Casimir bounds for Fe₈Cr₃ as an 11-site fragment of the honeycomb lattice

Sites 1, 3, 4, 5, 6, 9, 10, 11 are Fe³⁺ (s = 5/2); sites 2, 7, 8 are Cr³⁺ (s = 3/2). H = Σ J Sᵢ·Sⱼ over 11 bonds (model values, cm⁻¹):
J = 20 on 2–3, 2–5, 5–8, 6–7, 7–10, 8–9
J = 10 on 1–3, 3–6, 4–5, 6–9, 9–11
Bound E₀, the lowest of its 1.1×10⁸ energies, by splitting H into solvable pieces.

Bounds are rounded outwards (lower ones down, upper ones up). Gaps, the slack and its shares come from the printed numbers.

If H is a sum of pieces, E₀ is at least the sum of their lowest eigenvalues. S(A) sums the spins on the sites A, so S(A)² = Σ s(s+1) + 2Σ Sᵢ·Sⱼ. Two such spins of sizes a and b, coupled to c (written a ⊗ b → c), have S(A)·S(B) = [c(c+1) − a(a+1) − b(b+1)]/2. Images are under (1 11)(2 8)(3 9).

Minimizing each bond, E₀ ≥ −5×10×(5/2)×(5/2 + 1) − 6×20×(3/2)×(5/2 + 1) = −1067.5. That would need S₃·S(1,2,6) = −2×8.75 − 5.25 = −22.75, below its minimum −18.75.

A star is a site with some of its neighbours. A linear program shares the couplings among stars:
  10 S₃·S(1,2,6) ≥ −10×(5/2)×(13/2 + 1) = −187.5; likewise S₉·S(6,8,11)
  10 S₅·S(2,4,8) ≥ −10×(5/2)×(11/2 + 1) = −162.5
  10 S₂·S(3,5) ≥ −10×(3/2)×(5 + 1) = −90; likewise S₈·S(5,9)
  20 S₇·S(6,10) ≥ −20×(3/2)×(5 + 1) = −180
Pairs in several pieces get their full J: 2×10 = 20 on 2–3, 2–5 (and pairs equivalent by symmetry). So E₀ ≥ −2×187.5 − 162.5 − 2×90 − 180 = −897.5.

Any state's mean energy bounds E₀ from above. A collinear state with 3, 5, 7, 9 down satisfies every bond and gives −6×75 − 5×62.5 = −762.5. In a coupled state Sᵢ acts as gᵢS(A) (projection theorem), with g = 1 at first. Joining A to B adds the energy K times the product S(A)·S(B), where K = Σ J gᵢgⱼ over the bonds between them:
  Align S(1,2) to 4: g = 3/8 for s = 3/2 and 5/8 for s = 5/2.
  Align S(4,11) to 5: g = 1/2.
  Align S(5,9) to 5: g = 1/2.
  Align S(6,10) to 5: g = 1/2.
  S(6,10) with S₇, 5 ⊗ 3/2 → 7/2: product (15.75 − 30 − 3.75)/2 = −9, K = 2×20×(1/2) = 20, energy −180; g scales by (30 − 9)/15.75 = 4/3 and −1/3.
  S(1,2) with S(6,7,10), 4 ⊗ 7/2 → 15/2: product (63.75 − 20 − 15.75)/2 = 14, K = 0, energy 0; g scales by (20 + 14)/63.75 = 8/15 and 7/15.
  S(5,9) with S₈, 5 ⊗ 3/2 → 7/2: product (15.75 − 30 − 3.75)/2 = −9, K = 2×20×(1/2) = 20, energy −180; g scales by (30 − 9)/15.75 = 4/3 and −1/3.
  S(1,2,6,7,10) with S₃, 15/2 ⊗ 5/2 → 5: product (30 − 63.75 − 8.75)/2 = −21.25, K = 10×(1/3) + 20×(1/5) + 10×(14/45) = 94/9, energy −3995/18; g scales by (63.75 − 21.25)/30 = 17/12 and −5/12.
  S(1,2,3,6,7,10) with S(4,11), 5 ⊗ 5 → 10: product (110 − 30 − 30)/2 = 25, K = 0, energy 0; g scales by 1/2 and 1/2.
  S(1,2,3,4,6,7,10,11) with S(5,8,9), 10 ⊗ 7/2 → 13/2: product (48.75 − 110 − 15.75)/2 = −38.5, K = 20×(17/120)×(2/3) + 2×10×(1/4)×(2/3) + 10×(119/540)×(2/3) = 542/81, energy −20867/81.
So E₀ ≤ −2×180 − 3995/18 − 20867/81 < −839.56, with S = 13/2.

method | certified E₀ | relative gap to −870.28
11 bonds | ≥ −1067.50 | 23%
+ 19 stars | ≥ −897.50 | 3.1%
+ mixtures of S(A)², S(B)², S(A)·S(B) on pairs, ≤ 6 connected sites, stars or bicliques (0.9 s) | ≥ −897.50 | 3.1%
SDP, ⟨O†O⟩ ≥ 0 for O linear in the spins (34 moments, <0.1 s) | ≥ −1124.89 | 29%
SDP, O quadratic (860 moments, 0.7 s) | ≥ −872.35 | 0.24%
collinear | ≤ −762.50 | 12%
coupled | ≤ −839.56 | 3.5%
matrix-product state (80 multiplets kept, S = 13/2, 2 s) | ≤ −870.28 | 0

Uncertified ⟨Sᵢ·Sⱼ⟩, averaged over images, in the matrix-product state (coupled state in brackets): −7.24 (−6.75) on 1–3, −4.33 (−4.38) on 2–3, −4.30 (−4.07) on 2–5, −6.59 (−6.13) on 3–6, −7.18 (−6.42) on 4–5, −4.21 (−4.50) on 6–7, −4.65 (−4.50) on 7–10. The last split's slack, −870.28 + 897.5 = 27.22, divides among its pieces by how far their means in that state (from unrounded correlations) exceed their minima:
piece | mean | minimum | share with images
10 S₃·S(1,2,6) | −181.5 | −187.5 | 44%
10 S₂·S(3,5) | −86.2 | −90 | 28%
10 S₅·S(2,4,8) | −157.7 | −162.5 | 18%
20 S₇·S(6,10) | −177.2 | −180 | 10%